A one-particle bond with moving nuclei: masses 12, 6 and 1 and charges 0.8, 0.8 and −1

In the 3D continuum (ħ = 1), three particles with masses 12, 6 and 1 and charges 0.8, 0.8 and −1 have
H = p₁²/24 + p₂²/12 + p₃²/2 + 0.64/r₁₂ − 0.8/r₁₃ − 0.8/r₂₃.
E is the bottom of the spectrum at zero total momentum.

Final and intermediate bounds are rounded outwards (lower ones down, upper ones up) unless uncertified, with their coefficients and those of P rounded in the safe direction. Gaps come from the printed bounds.

1. Trial states. Any state's mean energy bounds E from above. With R = r₁₂, take ψ² = Rⁿ exp(−r₁₃ − r₂₃ − (b − 1)R). Integrating out particle 3 leaves R the weight (3 + 3R + R²)Rⁿ⁺²e^(−bR), and a factor 1/r₁₃ replaces the bracket by 3 + 3R. Below, the integrals are in units of n!/bⁿ⁺¹. By parts, ψ = e^(−F) has ⟨pᵢ²⟩ = ⟨∇ᵢ²F⟩/2. With ⟨1/r₂₃⟩ = ⟨1/r₁₃⟩, that gives ⟨p₃²⟩ = ⟨1/r₁₃⟩ and ⟨p₁²⟩ = ⟨p₂²⟩ = ⟨2/r₁₃ + 2(b − 1)/R − n/R²⟩/4. The kinetic energy is T = (9/16)⟨1/r₁₃⟩ + (2(b − 1)⟨1/R⟩ − n⟨1/R²⟩)/32, and the net attraction is V = 1.6⟨1/r₁₃⟩ − 0.64⟨1/R⟩. The best dilation gives −V²/(4T). A scan up to n = 24 suggests the last of these:
n = 0, b = 1.2: the norm is 6/1.2² + 18/1.2³ + 24/1.2⁴ ≈ 26.1574, and ⟨1/r₁₃⟩ ≈ (6/1.2² + 18/1.2³)/26.1574 ≈ 0.55752 and ⟨1/R⟩ ≈ (3/1.2 + 6/1.2² + 6/1.2³)/26.1574 ≈ 0.38761.
So T ≤ 0.31846, V ≥ 0.64396 and E ≤ −0.64396²/(4·0.31846) ≤ −0.3255.
n = 1, b = 1.6: the norm is 18/1.6² + 72/1.6³ + 120/1.6⁴ ≈ 42.919922, and ⟨1/r₁₃⟩ ≈ (18/1.6² + 72/1.6³)/42.919922 ≈ 0.5733788, ⟨1/R⟩ ≈ (6/1.6 + 18/1.6² + 24/1.6³)/42.919922 ≈ 0.3877133 and ⟨1/R²⟩ ≈ (3 + 6/1.6 + 6/1.6²)/42.919922 ≈ 0.2118771.
So T ≤ 0.33045, V ≥ 0.66926 and E ≤ −0.66926²/(4·0.33045) ≤ −0.3388.
n = 3, b = 2.4: the norm is 60/2.4² + 360/2.4³ + 840/2.4⁴ ≈ 61.7766, and ⟨1/r₁₃⟩ ≈ (60/2.4² + 360/2.4³)/61.7766 ≈ 0.59016, ⟨1/R⟩ ≈ (12/2.4 + 60/2.4² + 120/2.4³)/61.7766 ≈ 0.39007 and ⟨1/R²⟩ ≈ (3 + 12/2.4 + 20/2.4²)/61.7766 ≈ 0.18570.
So T ≤ 0.34869, V ≥ 0.69461 and E ≤ −0.69461²/(4·0.34869) ≤ −0.3459.

2. Fixed nuclei, from below. Dropping p₁² and p₂² can only lower E (Brattsev and Epstein). With r₁ and r₂ for r₁₃ and r₂₃, in units of length 5/4, E is at least 0.64 times the least value of ε + 0.8/R, where ε is the lowest level of h = −∇²/2 − 1/r₁ − 1/r₂ with centres R apart. Put ξ = (r₁ + r₂)/R, η = (r₂ − r₁)/R, x = η² and ψ = (ξ + c)^σ·e^(−pξ)P(x), with σ = 2R/(2p) − 1. Then hψ/ψ + 2p²/R² = (GP/P − f)/(2r₁r₂), where y = 1/(ξ + c),
f = σ[2pc + σ + 1 − 2(p(c² − 1) + cσ)y + (σ − 1)(c² − 1)y²] and GP = (1 − x)(p²P − 2P′ − 4xP″) + 4xP′.
By Barta's inequality, P > 0 and GP ≥ P·max f prove that h is at least −2p²/R². P comes from the power series, and a polynomial is nonnegative on [0, 1] if its coefficients' running sums are.
R = 0.99, p = 0.849: σ = 1.98/1.698 − 1 ≈ 0.16608, and c = 0.925 gives f ≤ 0.4546 − 0.0103y + 0.0200y² ≤ 0.4547 for 0 < y ≤ 1/1.925. P = 1 + 0.13x has GP − 0.4547P = 0.006101 + 0.09379213x − 0.09370413x² ≥ 0. So R²ε ≥ −1.441602.
R = 2.3, p = 1.66: σ = 4.6/3.32 − 1 ≈ 0.38554, and c = 0.9 gives f ≤ 1.687 − 0.024y + 0.046y² ≤ 1.688 for 0 < y ≤ 1/1.9. P = 1 + 0.53x + 0.08x² has GP − 1.688P = 0.0076 + 0.030228x + 0.22494x² − 0.220448x³ ≥ 0. So R²ε ≥ −5.5112.
R = 4.5, p = 2.78: σ = 9/5.56 − 1 ≈ 0.61871, and c = 0.9 gives f ≤ 4.098 − 0.035y + 0.045y² ≤ 4.098 for 0 < y ≤ 1/1.9. P = 1 + 1.81x + 0.8x² + 0.16x³ has GP − 4.098P = 0.0104 + 0.102624x + 0.115916x² + 1.118144x³ − 1.236544x⁴ ≥ 0. So R²ε ≥ −15.4568.

3. Between those distances. R²ε is concave, since in units of R the operator R²h is linear in R. So it lies above its chords, and for U = ε + 0.8/R:
R ≤ 0.64: the united atom gives R²ε ≥ −2R², and U ≥ −0.75.
0.64 to 0.99: R²ε ≥ 0.319 − 1.779R, so U ≥ 0.319/R² − 0.979/R ≥ −0.752, with the minimum at R ≈ 0.652.
0.99 to 2.3: R²ε ≥ 1.634 − 3.107R, so U ≥ 1.634/R² − 2.307/R ≥ −0.815, with the minimum at R ≈ 1.42.
2.3 to 4.5: R²ε ≥ 4.887 − 4.521R, so U ≥ 4.887/R² − 3.721/R ≥ −0.709, with the minimum at R ≈ 2.63.
R ≥ 4.5: ε rises with R (Lieb and Simon), so U ≥ −15.4568/4.5² ≥ −0.764.
So E ≥ −0.64·0.815 = −0.5216.

Result: −0.5216 ≤ E ≤ −0.3459. The gap is 50.8% of the trial state's total binding, 0.3459. The continuum starts with the atom of particles 1 and 3, at −(12/13)·0.8²/2 = −96/325. So the system is bound by at least 0.0505, against 0.0301 from n = 0. The exact fixed-nucleus curve, which guided each R and p, would give −0.458 as the lower bound (uncertified).

Second case. Three particles with masses 12, 6 and 1 and charges 0.9, 0.9 and −1 have
H = p₁²/24 + p₂²/12 + p₃²/2 + 0.81/r₁₂ − 0.9/r₁₃ − 0.9/r₂₃.

1. Trial states. The kinetic energy is T = (9/16)⟨1/r₁₃⟩ + (2(b − 1)⟨1/R⟩ − n⟨1/R²⟩)/32, and the net attraction is V = 1.8⟨1/r₁₃⟩ − 0.81⟨1/R⟩. The best dilation gives −V²/(4T). A scan up to n = 24 suggests the last of these:
n = 0, b = 1.1: the norm is 6/1.1² + 18/1.1³ + 24/1.1⁴ ≈ 34.87467, and ⟨1/r₁₃⟩ ≈ (6/1.1² + 18/1.1³)/34.87467 ≈ 0.529965 and ⟨1/R⟩ ≈ (3/1.1 + 6/1.1² + 6/1.1³)/34.87467 ≈ 0.349647.
So T ≤ 0.30030, V ≥ 0.67072 and E ≤ −0.67072²/(4·0.30030) ≤ −0.3745.
n = 1, b = 1.5: the norm is 18/1.5² + 72/1.5³ + 120/1.5⁴ ≈ 53.0370, and ⟨1/r₁₃⟩ ≈ (18/1.5² + 72/1.5³)/53.0370 ≈ 0.55307, ⟨1/R⟩ ≈ (6/1.5 + 18/1.5² + 24/1.5³)/53.0370 ≈ 0.36034 and ⟨1/R²⟩ ≈ (3 + 6/1.5 + 6/1.5²)/53.0370 ≈ 0.18226.
So T ≤ 0.31667, V ≥ 0.70365 and E ≤ −0.70365²/(4·0.31667) ≤ −0.3908.
n = 4, b = 2.6: the norm is 90/2.6² + 630/2.6³ + 1680/2.6⁴ ≈ 85.9214, and ⟨1/r₁₃⟩ ≈ (90/2.6² + 630/2.6³)/85.9214 ≈ 0.57213, ⟨1/R⟩ ≈ (15/2.6 + 90/2.6² + 210/2.6³)/85.9214 ≈ 0.36116 and ⟨1/R²⟩ ≈ (3 + 15/2.6 + 30/2.6²)/85.9214 ≈ 0.15371.
So T ≤ 0.33873, V ≥ 0.73729 and E ≤ −0.73729²/(4·0.33873) ≤ −0.4012.

2. Fixed nuclei, from below. With r₁ and r₂ for r₁₃ and r₂₃, in units of length 10/9, E is at least 0.81 times the least value of ε + 0.9/R, where ε is the lowest level of h = −∇²/2 − 1/r₁ − 1/r₂ with centres R apart.
R = 1.2, p = 0.997: σ = 2.4/1.994 − 1 ≈ 0.20361, and c = 0.92 gives f ≤ 0.6186 − 0.0139y + 0.0250y² ≤ 0.6186 for 0 < y ≤ 1/1.92. P = 1 + 0.187x has GP − 0.6186P = 0.001409 + 0.198192483x − 0.185879683x² ≥ 0. So R²ε ≥ −1.988018.
R = 3, p = 2.04: σ = 6/4.08 − 1 ≈ 0.47059, and c = 0.9 gives f ≤ 2.421 − 0.033y + 0.048y² ≤ 2.421 for 0 < y ≤ 1/1.9. P = 1 + 0.87x + 0.21x² has GP − 2.421P = 0.0006 + 0.052722x + 0.944934x² − 0.873936x³ ≥ 0. So R²ε ≥ −8.3232.
R = 7.1, p = 4.06: σ = 14.2/8.12 − 1 ≈ 0.74877, and c = 0.9 gives f ≤ 6.782 + 0.147y + 0.036y² ≤ 6.870 for 0 < y ≤ 1/1.9. P = 1 + 4.8x + 4.8x² + 2.1x³ + 0.5x⁴ has GP − 6.870P = 0.0136 + 0.86168x + 0.024x² + 1.26728x³ + 6.19124x⁴ − 8.2418x⁵ ≥ 0. So R²ε ≥ −32.9672.

3. Between those distances. R²ε is concave, since in units of R the operator R²h is linear in R. So it lies above its chords, and for U = ε + 0.9/R:
R ≤ 0.68: the united atom gives R²ε ≥ −2R², and U ≥ −0.677.
0.68 to 1.2: R²ε ≥ 0.465 − 2.045R, so U ≥ 0.465/R² − 1.145/R ≥ −0.705, with the minimum at R ≈ 0.812.
1.2 to 3: R²ε ≥ 2.235 − 3.520R, so U ≥ 2.235/R² − 2.62/R ≥ −0.768, with the minimum at R ≈ 1.71.
3 to 7.1: R²ε ≥ 9.709 − 6.011R, so U ≥ 9.709/R² − 5.111/R ≥ −0.673, with the minimum at R ≈ 3.80.
R ≥ 7.1: ε rises with R (Lieb and Simon), so U ≥ −32.9672/7.1² ≥ −0.654.
So E ≥ −0.81·0.768 ≥ −0.6221.

Result: −0.6221 ≤ E ≤ −0.4012. The gap is 55.1% of the trial state's total binding, 0.4012. The continuum starts with the atom of particles 1 and 3, at −(12/13)·0.9²/2 = −243/650. So the system is bound by at least 0.0273, against 0.000653 from n = 0. The exact fixed-nucleus curve would give −0.531 as the lower bound (uncertified).